The magnetization curve of the spin-(5/2, ½) Heisenberg cross-coupled ladder

Each cell n ∈ ℤ has spins aₙ and bₙ of lengths 5/2 and ½ (ħ = 1), and

H = H₀ − h Sᶻ_total, with H₀ = Σₙ [aₙ·aₙ₊₁ + bₙ·bₙ₊₁ − aₙ·bₙ + 0.5 (aₙ·bₙ₊₁ + bₙ·aₙ₊₁)].

Bound M, the ground state's Sᶻ per cell, for h ≥ 0.

Bounds on energies, M and h are rounded outwards (lower ones down, upper ones up). Widths come from the printed bounds.

Let e(h) be the ground-state energy per cell. At h = 7, the translates of

K = a₁·a₂ + b₁·b₂ − 0.5 a₁·b₁ − 0.5 a₂·b₂ + 0.5 a₁·b₂ + 0.5 b₁·a₂ − 3.5 aᶻ₁ − 3.5 aᶻ₂ − 3.5 bᶻ₁ − 3.5 bᶻ₂

add up to H. The lowest sectors of K begin at −16.106 for total Sᶻ = 2 (16 states), −17.067 for 3 (12), −17.139 for 4 (8) and −16.291 for 5 (4). So e(7) ≥ −17.139.

Below, L ≤ e comes in the same way from clusters of up to six spins, with the best added operator that cancels between translates. These are separate certificates, which are not printed, and L(7) = −16.798 improves on the bound from K. A matrix-product state with ⟨H₀⟩ ≤ ε and magnetization m (both rounded safely) gives e ≤ U = ε − hm, rounded up. Reversing all spins shows that M ≥ 0 for h > 0. A ground state at h is a trial state at h′, so (h′ − h)M ≤ U(h) − L(h′), and the best h′ on each side gives the last column. A cluster certificate proves M = 3 for h > 10.583.

h | ε | m | U | L | proved M
0 | −9.9816 | 0 | −9.9816 | −10.308 | within ±0.37
1 | −9.8583 | 0.2345 | −10.0928 | −10.373 | 0 to 0.63
2 | −9.4482 | 0.5071 | −10.4624 | −10.718 | 0.08 to 0.92
3 | −8.7414 | 0.7896 | −11.1102 | −11.373 | 0.39 to 1.21
4 | −7.7416 | 1.0752 | −12.0424 | −12.319 | 0.66 to 1.51
5 | −6.4577 | 1.3606 | −13.2607 | −13.554 | 0.94 to 1.77
6 | −4.899 | 1.644 | −14.763 | −15.05 | 1.22 to 2.03
7 | −3.0733 | 1.9249 | −16.5476 | −16.798 | 1.49 to 2.26
8 | −0.9817 | 2.2038 | −18.6121 | −18.806 | 1.81 to 2.52
9 | 1.389 | 2.4827 | −20.9553 | −21.126 | 2.14 to 2.74
10 | 4.1056 | 2.7685 | −23.5794 | −23.695 | 2.45 to 2.93
11 | 6.5 | 3 | −26.5 | −26.5 | 3

The trial magnetization rises at every step of this grid until it saturates.

At h = 5, the rows 3 and 7 give (−11.373 + 13.2607)/2 ≤ M ≤ (−13.2607 + 16.798)/2. That interval depends on the cluster (a run of sites in the order a₁, b₁, a₂, …) as follows.

best of up to three clusters of each length, by the sum of both L | L(3) | L(7) | M(5) | width, as a part of saturation | time
a₁…b₂ | −12.286 | −17.139 | 0.48 to 1.94 | 49% | 0.2 s
a₁…a₃ | −11.457 | −16.828 | 0.90 to 1.79 | 30% | 2 s
first table (up to 6 spins) | −11.373 | −16.798 | 0.94 to 1.77 | 28% | 11 s

The rounded table can't prove an exactly flat plateau, but it limits how wide one can be. A state of magnetization M has ⟨H₀⟩ ≥ L + hM for every row of the first table. To be a ground state it must lie at or below every trial energy, which is possible only between the fields listed here for chosen values of M.

M | ⟨H₀⟩ ≥ | lowest h | highest h
0 | −10.308 | 0 | (−9.4482 + 10.308)/0.5071 ≤ 1.70
1 | −8.319 | (−8.319 + 9.4482)/(1 − 0.5071) ≥ 2.29 | (−6.4577 + 8.319)/(1.3606 − 1) ≤ 5.17
2 | −2.798 | (−2.798 + 4.899)/(2 − 1.644) ≥ 5.90 | (1.389 + 2.798)/(2.4827 − 2) ≤ 8.68